Freezing one spin at a time: a lower bound for a 14-site piece of the square lattice in the Hubbard model

The sites, with one orbital each, lie on a square grid:

 1   2
 3   4   5   6   7
 8       9  10  11  12
                13  14

The 17 nearest-neighbour bonds are 1–2, 3–4–5–6–7, 9–10–11–12, 13–14, 1–3, 2–4, 3–8, 5–9, 6–10, 7–11, 11–13 and 12–14. The Hamiltonian is H = −Σ tᵢⱼhᵢⱼ + U Σ nᵢ↑nᵢ↓, where hᵢⱼ = Σσ (c†ᵢσ cⱼσ + h.c.) hops along a bond. The hopping tᵢⱼ is −0.3 on the diagonals 1–4, 2–3, 2–5, 4–8, 4–9, 5–10, 6–9, 6–11, 7–10, 7–12, 10–13, 11–14 and 12–13, and 1 on the other bonds, with U = 3.

We bound E₀, the lowest energy of this finite lattice model with 12 electrons, from below using only 14×14 matrices.

Bounds are rounded outwards (lower ones down, upper ones up), unless marked “about”. Gaps and percentages come from the printed numbers.

The one-electron levels are −2.119, −1.889, −1.658, −1.087, −0.994, −0.854, −0.362, −0.326, 0.128, 0.495, 0.811, 1.921, 2.670 and 3.265, so 12 free electrons close a shell below a gap of 0.492. Minimizing the one-body part and the interaction separately gives about −17.20. From above, the best determinant found, which breaks spin symmetry with |n↑ − n↓| up to 0.68, gives −9.995 and a matrix-product state of bond dimension 200 gives E₀ ≤ −11.386, a correlation energy of 1.391.

Every multiplet has a state with six electrons of each spin. Write H = H↑ + H↓, where H↑ has the up spins' one-body terms and half of the interaction. The down electrons don't move in H↑ (a Falicov–Kimball model), so its minimum is found by freezing them on six sites, raising those by 1.5, and filling the lowest six levels. H↓ has the same minimum. There are 3,003 patterns, and all were bounded in interval arithmetic in 0.2 s. These are the lowest eight and the highest two. A bond is cut if just one of its ends holds a frozen electron.

frozen on | equivalent patterns | nearest-neighbour bonds cut | moving electrons there | energy ≥
{1, 6, 8, 9, 12, 13} | 1 | 12 | 0.94 | −6.4187
{1, 7, 8, 12, 13, 14} | 1 | 7 | 0.81 | −6.4062
{1, 8, 9, 12, 13, 14} | 1 | 7 | 0.83 | −6.4013
{1, 6, 8, 9, 13, 14} | 1 | 10 | 0.88 | −6.4002
{1, 6, 8, 9, 12, 14} | 1 | 10 | 0.89 | −6.3762
{1, 4, 7, 8, 12, 14} | 1 | 10 | 0.83 | −6.3756
{7, 8, 10, 12, 13, 14} | 1 | 8 | 0.74 | −6.3745
{1, 4, 6, 8, 12, 13} | 1 | 13 | 1.00 | −6.3610
{4, 5, 6, 7, 10, 11} | 1 | 6 | 1.32 | −5.3602
{3, 4, 5, 6, 7, 11} | 1 | 8 | 1.28 | −5.3460

With {1, 6, 8, 9, 12, 13} frozen, the filled levels are −1.793, −1.686, −1.030, −0.763, −0.593 and −0.554, and the next is 0.174. Before rounding, the filled levels add up to the table's first energy, so E₀ ≥ 2×(−6.4187) = −12.8374. That closes 75% of the distance from −17.20 to the upper bound and leaves 104% of the correlation energy.

Nothing yet makes the frozen and the moving electrons share one density, as the two spins do at Sᶻ = 0 in any multiplet. Adding Σ wᵢ(nᵢ↑ − nᵢ↓) to H↑ and subtracting it from H↓ leaves H unchanged, and keeps the halves mirror images. A moving electron now pays wᵢ and a frozen one −wᵢ. The table gives densities per spin and site for the pattern above, each rounded on its own, and tuned values of w, with w₁ = 0.

site | frozen | moving | trial state | w
1 | 1 | 0.13 | 0.41 | 0
2 | 0 | 0.69 | 0.47 | 0.06
3 | 0 | 0.75 | 0.49 | 0.13
4 | 0 | 0.47 | 0.43 | 0.12
5 | 0 | 0.63 | 0.45 | 0.12
6 | 1 | 0.16 | 0.41 | 0.08
7 | 0 | 0.65 | 0.43 | 0.05
8 | 1 | 0.14 | 0.47 | −0.03
9 | 1 | 0.17 | 0.42 | 0.04
10 | 0 | 0.69 | 0.43 | 0.08
11 | 0 | 0.53 | 0.44 | 0.15
12 | 1 | 0.16 | 0.37 | 0
13 | 1 | 0.17 | 0.37 | 0.01
14 | 0 | 0.66 | 0.41 | 0.04

lowest patterns now | bonds cut | filled levels' sum ≥ | Σw over the pattern | energy ≥
{1, 4, 6, 9, 11, 13} | 14 | −5.7439 | 0.4 | −6.1439
{2, 3, 4, 8, 11, 14} | 9 | −5.6738 | 0.47 | −6.1438
{4, 6, 9, 11, 13, 14} | 12 | −5.7006 | 0.44 | −6.1406
{1, 4, 6, 9, 13, 14} | 12 | −5.8503 | 0.29 | −6.1403
{3, 4, 6, 9, 11, 13} | 13 | −5.6101 | 0.53 | −6.1401
{4, 6, 9, 11, 12, 13} | 12 | −5.7395 | 0.4 | −6.1395

So E₀ ≥ 2×(−6.1439) = −12.2878, and the gap shrinks by 38%, to 65% of the correlation energy. For other U and electron numbers N the same steps give:

U | N | a lowest pattern at w = 0 | bonds cut | E₀ ≥ | with tuned w | E₀ ≤ (determinant)
−4 | 12 | {2, 3, 6, 9, 11, 14} | 16 | −33.485 | −33.253 | −30.851
0.5 | 12 | {1, 6, 8, 12, 13, 14} | 8 | −16.197 | −15.988 | −15.880
2 | 12 | {1, 6, 8, 9, 12, 13} | 12 | −13.908 | −13.368 | −11.958
4 | 12 | {1, 7, 8, 12, 13, 14} | 7 | −12.128 | −11.491 | −8.697
8 | 12 | {5, 8, 9, 12, 13, 14} | 6 | −10.898 | −9.966 | −6.780
16 | 12 | {5, 8, 9, 12, 13, 14} | 6 | −10.134 | −9.412 | −6.008
3 | 6 | {7, 8, 14} | 5 | −10.785 | −10.250 | −9.276
3 | 8 | {2, 7, 8, 9} | 7 | −12.506 | −11.877 | −10.374
3 | 10 | {1, 2, 8, 12, 14} | 5 | −13.207 | −12.584 | −10.599
3 | 14 | {1, 5, 7, 8, 10, 12, 13} | 15 | −11.475 | −11.412 | −9.012
3 | 16 | {1, 3, 4, 5, 7, 8, 10, 14} | 11 | −7.730 | −7.366 | −5.286
3 | 18 | {1, 2, 3, 5, 6, 7, 8, 11, 14} | 10 | −3.174 | −2.818 | −1.039